Model of an ion on sidebands of two modes: bounds on ⟨σz⟩

A doublet (σz = ±1, σ₊ = σ₋† = |↑⟩⟨↓|) couples to untruncated oscillators a and b. In units of a's quantum,
H = a†a + 0.75b†b + 2.5σz + 0.25(a²σ₊ + a†²σ₋) + 0.8(b†σ₊ + bσ₋).
Enclose ⟨σz⟩ in the lowest of the states that H connects to |1,0,↓⟩ (one quantum in a, none in b).

Bounds, which may include a small safety margin, are rounded outwards (lower ones down, upper ones up), and pivots are rounded down. Widths come from the printed numbers.

a²σ₊ annihilates |1,0,↓⟩, and b†σ₊ and a†²σ₋ alternately generate |1,0,↓⟩, |1,1,↑⟩, |3,1,↓⟩, |3,2,↑⟩, |5,2,↓⟩, …. In this chain d(n) = ⟨n|H|n⟩ and β(n) = ⟨n−1|H|n⟩², counting sites from 0.
|2j+1,j,↓⟩: d(2j) = (2j+1) + 0.75j − 2.5 = 2.75j − 1.5, β(2j) = 0.0625(2j+1)(2j).
|2j+1,j+1,↑⟩: d(2j+1) = (2j+1) + 0.75(j+1) + 2.5 = 2.75j + 4.25, β(2j+1) = 0.64(j+1).
Thus d = −1.5, 4.25, 1.25, 7, 4, 9.75, 6.75, 12.5, … and β = 0, 0.64, 0.375, 1.28, 1.25, 1.92, 2.625, 2.56, ….

The lowest state is a trial state for H + εσz, whose lowest level therefore obeys E(ε) ≤ E(0) + ε⟨σz⟩. So E(0) is needed from above, and E(±ε) from below. The state ψ = (200, −28, 6, −1) has Σψ² = 40821 and Σdψ² = −60000 + 3332 + 45 + 7 = −56616, and the links subtract 2(5600√0.64 + 168√0.375 + 6√1.28) ≥ 9179.3, so ⟨H⟩ ≤ (−56616 − 9179.3)/40821 ≤ −1.6118. Its own value of σz, (−40000 + 784 − 36 + 1)/40821 ≈ −0.962, is no bound.

For ε = 0.05, d(2j) = 2.75j − 1.55 and d(2j+1) = 2.75j + 4.3. For any weight q > 0, a link can lower the energy by at most qψ(n)² + (β/q)ψ(n−1)², by a completed square. So H ≥ diag R, with R(n) = d(n) − q(n) − β(n+1)/q(n+1) and q(0) = 0. The weights q(2j) = 0.625(2j+1) and q(2j+1) = 2.5(j+1) give, for n ≥ 1,
R(2j) = 2.75j − 1.55 − 0.625(2j+1) − 0.256 = 1.5j − 2.431,
R(2j+1) = 2.75j + 4.3 − 2.5(j+1) − 0.1(2j+2) = 0.05j + 1.6.
Beyond site 3, R(n) ≥ R(4) = 0.569 ≥ x = −1.6601, so there the pivots of H − x, eliminated inwards by p(n) = d(n) − x − β(n+1)/p(n+1), are at least q(n). From q(4) = 3.125, rounding down:
p(3): 8.7101 − 1.25/3.125 → 8.3101
p(2): 2.8601 − 1.28/8.3101 → 2.706
p(1): 5.9601 − 0.375/2.706 → 5.8215
p(0): 0.1101 − 0.64/5.8215 → 0.0001
All are positive, so E(0.05) ≥ −1.6601.

For ε = −0.05, d(2j) = 2.75j − 1.45 and d(2j+1) = 2.75j + 4.2. The same q gives R(2j) = 1.5j − 2.331 and R(2j+1) = 0.05j + 1.5. Beyond site 3, R(n) ≥ R(4) = 0.669 ≥ x = −1.5639, and from q(4) = 3.125:
p(3): 8.5139 − 1.25/3.125 → 8.1139
p(2): 2.8639 − 1.28/8.1139 → 2.7061
p(1): 5.7639 − 0.375/2.7061 → 5.6253
p(0): 0.1139 − 0.64/5.6253 → 0.0001
So E(−0.05) ≥ −1.5639.

Hence ⟨σz⟩ ≥ (−1.6601 + 1.6118)/0.05 = −0.966 and ⟨σz⟩ ≤ (−1.6118 + 1.5639)/0.05 = −0.958. With more digits in the energies:
last site kept | ε | lower | upper | width/range of σz
1 | ±0.1 | −1.001 | −0.921 | 0.040
1 | ±0.01 | −1.34 | −0.58 | 0.38
1 | ±0.001 | −4.75 | 2.83 | 3.8
3 | ±0.1 | −0.9630 | −0.9602 | 0.0014
3 | ±0.01 | −0.9626 | −0.9608 | 9.0e-4
3 | ±0.001 | −0.969 | −0.954 | 0.0075
6 | ±0.1 | −0.9630 | −0.9603 | 0.0014
6 | ±0.01 | −0.96181 | −0.96154 | 1.4e-4
6 | ±0.001 | −0.961690 | −0.961663 | 1.4e-5

The curvature −E″(0) ≈ 0.026 adds about 0.026|ε| to the width at small ε, while errors in the energies are divided by |ε|. From the row with last site 6 and ε = ±0.001, −0.961690 ≤ ⟨σz⟩ ≤ −0.961663.